The ground-state spin of Cr₇ as a 7-site fragment of the kagome lattice

All 7 sites are Cr³⁺ (s = 3/2). H = Σ J Sᵢ·Sⱼ over 8 bonds (model values, cm⁻¹):
J = 10 on 4–6, 5–7
J = 4 on 1–2, 1–5, 2–3, 2–5, 3–4, 3–6
Without diagonalizing, which total spin from 1/2 to 21/2 has the least energy E(S)? M is the total Sᶻ.

Bounds are rounded outwards (lower ones down, upper ones up). Differences and the percentage come from the printed bounds.

Lieb–Mattis fails on the loop 1–2–5–1, with its 3 antiferromagnetic bonds. A best collinear state turns 2, 4, 5 down and frustrates 2–5, 3–6, for an energy −99 + 2×18 = −63 and |M| = 3/2.

S(A) sums the spins on the sites A, and a ⊗ b → c gives the sizes of two spins and of their sum. In a coupled state Sᵢ acts as gᵢS(A) (projection theorem), with g = 1 at first. Joining A to B adds the energy K times the product S(A)·S(B), where K = Σ J gᵢgⱼ over the bonds between them:
  Align S(1,3) to 3: g = 1/2.
  S₄ with S₆, 3/2 ⊗ 3/2 → 0: product (0 − 3.75 − 3.75)/2 = −3.75, K = 10, energy −37.5.
  S₅ with S₇, 3/2 ⊗ 3/2 → 0: product (0 − 3.75 − 3.75)/2 = −3.75, K = 10, energy −37.5.
  S(1,3) with S₂, 3 ⊗ 3/2 → 3/2: product (3.75 − 12 − 3.75)/2 = −6, K = 2×4×(1/2) = 4, energy −24.
So min E ≤ −2×37.5 − 24 = −99, with S = 3/2 carried by S(1,2,3). A matrix-product state certifies E(3/2) ≤ −101.32. Any sector with a lower bound above that is out.

Split H − 12M into solvable pieces, whose minima add up to a lower bound. M′ is a piece's own M:
  S₁·S₂ − 3M′ is least at 3/2 ⊗ 3/2 → 2: −0.75 − 3×2 = −6.75
  3 S₂·S₃ − 3M′ is least at 3/2 ⊗ 3/2 → 0: 3×(−3.75) − 3×0 = −11.25
  6 S₄·S₆ − 6M′ is least at 3/2 ⊗ 3/2 → 0: 6×(−3.75) − 6×0 = −22.5
  6 S₅·S₇ − 6M′ is least at 3/2 ⊗ 3/2 → 0: 6×(−3.75) − 6×0 = −22.5
  S₂·S(1,3) − 3M′ is least at 3/2 ⊗ 3 → 5/2: −3.5 − 3×(5/2) = −11
  2 S₅·S(1,7) − 3M′ is least at 3/2 ⊗ 3 → 3/2: 2×(−6) − 3×(3/2) = −16.5
  2 S₅·S(2,7) is least at 3/2 ⊗ 3 → 3/2: 2×(−6) = −12
  S(1,2,5)² − 3M′ is least at spin 1/2: 0.75 − 3×(1/2) = −0.75
  2 S(3,4,6)² − 6M′ is least at spin 1/2: 2×0.75 − 6×(1/2) = −1.5
Bonds in several pieces get their full J: 2 + 2×1 = 4 on 1–2; 2×2 = 4 on 1–5, 2–5; 3 + 1 = 4 on 2–3; 6 + 4 = 10 on 4–6; 6 + 2×2 = 10 on 5–7. The pieces' fields total 4×3 = 12 on 1, 2; 6 + 2×3 = 12 on 3, 5; 2×6 = 12 on 4, 6; 6 + 3 = 9 on 7. The field missing on single spins costs at most 3×(3/2) = 4.5. Subtract the squares' s(s+1) terms, 33.75. The sum is −6.75 − 11.25 − 22.5 − 22.5 − 11 − 16.5 − 12 − 0.75 − 1.5 − 4.5 − 33.75 = −143, so at M = S, E(S) ≥ −143 + 12S. That reaches −101.32 at S ≈ 3.47, and excludes S ≥ 7/2.

A moment bound minimizes ⟨H⟩ requiring only ⟨O†O⟩ ≥ 0 for spin polynomials O of a given degree (at degree 3, scalars and vectors on connected sites), and that S² acts as S(S+1) in the moments used. Optimality adds two facts about a sector's lowest state: ⟨[H, Sᵢ·Sⱼ×Sₖ]⟩ = 0, and ⟨[O, [H, O]]⟩ ≥ 0 for O = Σ c Sᵢ·Sⱼ. Certified bounds on E(S) (costs are for S = 3/2), with a dash where one wasn't run:
S | multiplets | degree 1 (16 moments, <0.1 s) ≥ | degree 2 (167, <0.1 s) ≥ | + optimality (167, <0.1 s) ≥ | + degree 3 (450, 0.2 s) ≥ | trial ≤
1/2 | 210 | −114.32 | −100.94 | −100.84 | −100.44 | −99.47
3/2 | 364 | −115.39 | −102.14 | −102.01 | −101.47 | −101.32
5/2 | 426 | −112.53 | −96.91 | −96.78 | −96.15 | −96.02
7/2 | 400 | −105.79 | −87.57 | – | – | –
The spins not listed are already excluded.

Degree 1 removes none; degree 2 removes S = 1/2 and 5/2. E(3/2) is enclosed to 0.15 cm⁻¹ (0.15% of 101.32). So the ground state has S = 3/2, as the collinear state suggests. The lowest level of another spin lies between −100.44 + 101.32 = 0.88 and −99.47 + 101.47 = 2 cm⁻¹ higher.

Uncertified mean ⟨Sᶻᵢ⟩ at M = S = 3/2 in the last relaxation (trial state in brackets): 1.25 (1.25) on {1}, −0.67 (−0.75) on {2}, 0.86 (0.94) on {3}, −0.02 (0.00) on {4,6}, −0.40 (−0.35) on {5}, 0.49 (0.41) on {7}. Over all sites they add up to M, apart from rounding.